Ground state of 27 particles with the logarithmic repulsion −ln r on a ring torus

27 identical classical particles lie on the torus (ρ − 1.25)² + z² = 1 (ρ is the distance from the z axis). Each of the 351 pairs adds v = −ln r, with r the straight-line distance. Enclose the lowest energy E₀ over all configurations.

Bounds are rounded outwards (lower ones down, upper ones up). Gaps come from the printed bounds.

The tangent in r² at r = 3.24 gives v ≥ −0.67558 − 0.04763r² (rounded outwards). All points lie in a ball of squared radius 5.0625, so Σ_pairs r² ≤ 3690.5625, and E₀ ≥ −413.0. A regular 27-gon at ρ = 2.25 has the distances 0.522, 1.038, 1.539, 2.02, 2.473, 2.893, 3.273, 3.61, 3.897, 4.132, 4.311, 4.432, 4.492. Unrounded, they give v = 0.6493, −0.03708, −0.4312, −0.7029, −0.9053, −1.062, −1.186, −1.284, −1.360, −1.419, −1.461, −1.489, −1.502, so E₀ ≤ −329.1.

The best of 600 numerical descents (point group Cs), with its particles grouped by place on the meridian, and with distances and energies from the unrounded positions:
particles | ρ | z | azimuths φ (°) | nearest r | Σv within
13 | 2.02 to 2.2 | 0.31 to 0.64 | 0 25 50 78 105 131 158 185 212 240 265 290 325 | 0.96 to 1.05 | −74.9031
2 | 2.242 | −0.127 | 304 345 | 0.961 | −0.4537
12 | 1.99 to 2.16 | −0.67 to −0.41 | 9 39 65 91 118 145 171 199 225 251 281 325 | 0.96 to 0.99 | −62.9508
Pairs between rows add −25.4342 (1 with 2), −153.0847 (1 with 3), −24.0827 (2 with 3). The total, verified and rounded up, gives E₀ ≤ −340.909.

Let K(x, x′) = Σ_m K_m(s, s′) cos m(φ − φ′), s being the place on the meridian. If each K_m is a positive semidefinite form in a few functions of s, then Σ_ij K, with i = j included, is a sum of squares. Subtracting it and sharing the one-body terms among the pairs gives E₀ ≥ 351 min [v − 2K(x, x′) + W(x) + W(x′)] with W = −K(x, x)/26. With functions adapted to the trial configuration above, a semidefinite program picks K at sampled positions, and the minimum is then bounded rigorously on small cells that cover all positions. Its dual, the relaxed optimum, is a pair distribution that no configuration need have. The table gives its (uncertified) particle count and mean z in zones cut midway between the rows above. Gaps are relative to 27a|v′(a)| = 27.0, with a = 0.976 the median nearest distance.
functions for m = 0, 1, … | relaxed optimum | lower bound | gap | seconds
4 2 2 1 1 | 7.25 at 0.45, 15.89 at −0.04, 3.86 at −0.7 | −352.8 | 44% | 6.2
6 4 3 2 2 1 | 13.22 at 0.42, 0.2 at −0.11, 13.58 at −0.41 | −345.71 | 18% | 6.0
8 7 5 4 3 3 2 2 1 | 13.43 at 0.48, 0.38 at −0.11, 13.19 at −0.49 | −341.685 | 2.9% | 7.8
12 11 8 7 6 5 4 4 3 3 2 1 1 | 12.94 at 0.5, 1.7 at −0.06, 12.36 at −0.52 | −341.044 | 0.50% | 26
13 12 11 10 8 7 7 6 5 4 4 3 3 2 1 | 13.04 at 0.5, 1.51 at −0.07, 12.45 at −0.52 | −341.001 | 0.34% | 44

Most of the best kernel's gap of 0.092 is lost in passing from sampled positions to whole cells.

In all, −341.001 ≤ E₀ ≤ −340.909, a gap of 0.34% against the tangent's 267%.